A one-dimensional cluster A₂B₂ with contact forces

The real line holds two bosons A of mass 5 and two bosons B of mass 9. H = Σpᵢ²/2mᵢ + Σgᵢⱼδ(xᵢ − xⱼ) over six pairs (ħ = 1), where g(AA) = −2, g(AB) = −2 and g(BB) = 1. Is A₂B₂ stable, and where is the bottom E of its spectrum?

Decimal bounds, including those on the margin of stability, are rounded outwards (lower ones down, upper ones up). Percentages come from the printed bounds.

A pair of reduced mass μ has the cusp exp(−κ|x|), with κ = −μg: κ(AA) = 2 × 5/2 = 5, κ(AB) = 2 × 45/14 = 45/7 and κ(BB) = −1 × 9/2 = −9/2. So A₂ is bound at −½ × 5 × 2 = −5 and AB is bound at −½ × 45/7 × 2 = −45/7.

Hall–Post: the internal kinetic energy is the sum of the pairs' relative ones with weights (mᵢ + mⱼ)/28, and each weight divides that pair's energy. Dropping the BB repulsion leaves E ≥ −5/(5/14) − 4 × (45/7)/(1/2) = −458/7 ≥ −65.4286.

Barta: E is at least the least Hψ/ψ of any positive ψ. The product ψ of the six cusps cancels every δ, and decays in each gap at the rate a = Σκ of the pairs spanning it. With vᵢ = −∂ᵢ ln ψ/mᵢ, the four orderings up to reflection have
ordering | a | v | Hψ/ψ = −Σ½mv² | probability
AABB | 125/7, 180/7, 117/14 | −25/7, −11/7, 27/14, 13/14 | −3125/98 − 605/98 − 6561/392 − 1521/392 = −1643/28 | 0.1841
ABAB | 125/7, 187/14, 117/14 | −25/7, 1/2, 1, 13/14 | −3125/98 − 9/8 − 5/2 − 1521/392 = −1103/28 | 0.3544
ABBA | 125/7, 187/14, 125/7 | −25/7, 1/2, −1/2, 25/7 | −3125/98 − 9/8 − 9/8 − 3125/98 = −12941/196 | 0.0829
BAAB | 117/14, 187/14, 117/14 | −13/14, −1, 1, 13/14 | −1521/392 − 5/2 − 5/2 − 1521/392 = −2501/196 | 0.3786
The least value, in ABBA, proves E ≥ −12941/196 ≥ −66.0256. The probabilities go as 1/Πa, halved for ABBA and BAAB with no separate mirror image, and averaging with their unrounded values gives E ≤ −35.0680.

The v need not be a gradient. Squaring ∂ᵢ + mᵢvᵢ proves E ≥ −max Σ½mv² whenever the separation speeds of two neighbours, before and after their exchange, add up to at least −2g: 4 for AA, 4 for AB and −2 for BB. The optimum rounds to this, with v reversed and negated in mirror images.
ordering | v | Σ½mv²
AABB | −3.1, −1.1, 1.67, 0.67 | 41.6201
ABAB | −3.3, −0.31, 0.92, 1.62 | 41.58325
ABBA | −2.8, 0.5, −0.5, 2.8 | 41.45
BAAB | −2.01, −1, 1, 2.01 | 41.3609
In ABAB, for instance, AB has 2.99 + 1.01 = 4 with BAAB, BA has 1.23 + 2.77 = 4 with AABB and AB has 0.7 + 3.3 = 4 with ABBA. Hence E ≥ −41.6201.

For an upper bound, let the rate in a gap depend freely on the two groups that it separates: a = 16.4 for A–AB₂, 12.6 for B–A₂B, 24.1 for A₂–B₂ and 17 for AB–AB.
ordering | probability | v | Σ½mv² | contacts Σga
AABB | 0.2574 | −3.28, −1.54, 23/18, 1.4 | 48.99 | −32.8 − 48.2 + 12.6 = −68.4
ABAB | 0.3649 | −3.28, −1/15, 0.88, 1.4 | 37.67 | −32.8 − 34 − 25.2 = −92
ABBA | 0.1402 | −3.28, −1/15, 1/15, 3.28 | 53.83 | −32.8 + 17 − 32.8 = −48.6
BAAB | 0.2375 | −1.4, −0.88, 0.88, 1.4 | 21.51 | −25.2 − 34 − 25.2 = −84.4
The unrounded entries give E ≤ −39.0227, and sums of 3, 8 and 24 such functions, with identical particles told apart and then symmetrized, give −39.5081, −39.8086 and −39.8579 (1.3 s).

Against E ≤ −39.8579, relative gaps are 64% for Hall–Post, 66% for Barta and 4.2% for the unrounded v, whose bound is −41.5359 (10 ms). Dropping the BB repulsion lowers that to −46.605. Uncertified, the optimum's multipliers (and the trial state) give probability 0.346 (0.372) to ABAB, 0.317 (0.278) to AABB and 0.157 (0.204) to BAAB, the trial state's three likeliest orderings, while ⟨δ⟩ is 8.54 (8.36) for AA, 8.70 (8.51) for AB and 3.62 (5.05) for BB.

The same bound on the fragments gives thresholds of at least −23.8071 for B + A₂B, −90/7 for AB + AB, at least −12.7065 for A + AB₂ and −5 for A₂ + B₂. So A₂B₂ is stable, by at least 16.0508, or about 40% of |E|.